Quantum Max Cut on an elongated triangular bipyramid

On 8 qubits, hᵢⱼ = (1 − SWAPᵢⱼ)/2 projects on a singlet. Bound the top eigenvalue λ of Σ hᵢⱼ over the 15 edges 1–2, 1–3, 1–4, 1–7, 2–3, 2–5, 2–7, 3–6, 3–7, 4–5, 4–6, 4–8, 5–6, 5–8, 6–8.

Bounds are rounded outwards (lower ones down, upper ones up). Percentages come from the printed bounds, and the share of λ that the matching achieves is rounded down.

Any state's score bounds λ from below. A maximum cut, {1,2,6,8} | {3,4,5,7}, misses 1–2, 3–7, 4–5, 6–8, and scores 11/2 as a product state. Singlets on the matching 1–7, 2–5, 3–6, 4–8 leave 1/4 on the other edges, and score 4 + 11/4 = 6.75.

From above, a star of d edges has Σh ≤ (d+1)/2, so the positive parts of 2⟨h⟩ − 1 form a fractional matching. Its dual, yᵢ + yⱼ ≥ 1 with y = 1/2 on every vertex, gives λ ≤ (15 + 4)/2 = 9.5.

Squares of Hermitian operators are nonnegative, and expand by h² = h and {hᵢⱼ, hᵢₖ} = (hᵢⱼ + hᵢₖ − hⱼₖ)/2. Images are under the 12 symmetries generated by (1 2)(4 5), (2 3)(5 6) and (1 4)(2 5)(3 6)(7 8).
  (10 − 4(h₁₂ + h₁₃) − 5h₁₄ − 6h₁₇)² = 100 − 34(h₁₂ + h₁₃) − 40h₁₄ − 45h₁₇ − 8h₂₃ − 10(h₂₄ + h₃₄) − 12(h₂₇ + h₃₇) − 15h₄₇, weight 1, 6 images
  (5 − 3(h₁₇ + h₂₇ + h₃₇))² = 25 − 12(h₁₇ + h₂₇ + h₃₇) − 4.5(h₁₂ + h₁₃ + h₂₃), weight 1, 2 images
The weighted sum is ≥ 0, with constant 6×100 + 2×25 = 650. Dropping non-edges, each coefficient of −h should reach 81:
  1–2, 1–3, 2–3, 4–5, 4–6, 5–6: 2×34 + 8 + 4.5 = 80.5, short by 0.5 each
  1–4, 2–5, 3–6: 2×40 = 80, short by 1 each
  1–7, 2–7, 3–7, 4–8, 5–8, 6–8: 45 + 3×12 = 81
Since h ≤ 1, λ ≤ (650 + 6)/81 < 8.0988.

Diagonalization certifies 7.53668 ≤ λ ≤ 7.53669. Measured from the lower end, the stars are 26% off and these squares 7.5%. At level k of a hierarchy, a semidefinite program finds the best sum of squares of degree-k polynomials in Paulis or swaps:
  Pauli level 1 (6 moments): λ ≤ 9.0001, 19% off
  swap level 1 (34 moments): λ ≤ 7.6168, 1.1% off
  Pauli level 2 (34 moments): λ ≤ 7.5840, 0.63% off
  swap level 1 plus products of two edges (85 moments, 0.1 s): λ ≤ 7.53669, <0.001% off

Uncertified ⟨h⟩ at swap level 1 (in brackets, the top eigenstate), for one edge of each symmetry class: 0.38 (0.40) on 1–2, 0.75 (0.75) on 1–4, 0.52 (0.48) on 1–7.

Total spin 4 scores 0. For each lower total spin S, the top eigenvalue, and its bound from swap level 1 with ⟨hS²⟩ = S(S+1)⟨h⟩ imposed:
  S = 3, irrep [7,1], dimension 8 − 1 = 7: 3; bound 3.095
  S = 2, irrep [6,2], dimension 28 − 8 = 20: x/2 ≈ 5.386, where x⁴ − 32x³ + 376x² − 1922x + 3608 = 0; bound 5.586
  S = 1, irrep [5,3], dimension 56 − 28 = 28: 6.997; bound 7.087
  S = 0, irrep [4,4], dimension 70 − 56 = 14: x/2 ≈ 7.537, where x⁴ − 40x³ + 564x² − 3224x + 5820 = 0; bound 7.617
Only S = 0 has a bound reaching λ.

By the printed squares alone, the matching achieves 6.75/8.0988 ≥ 83.3% of λ.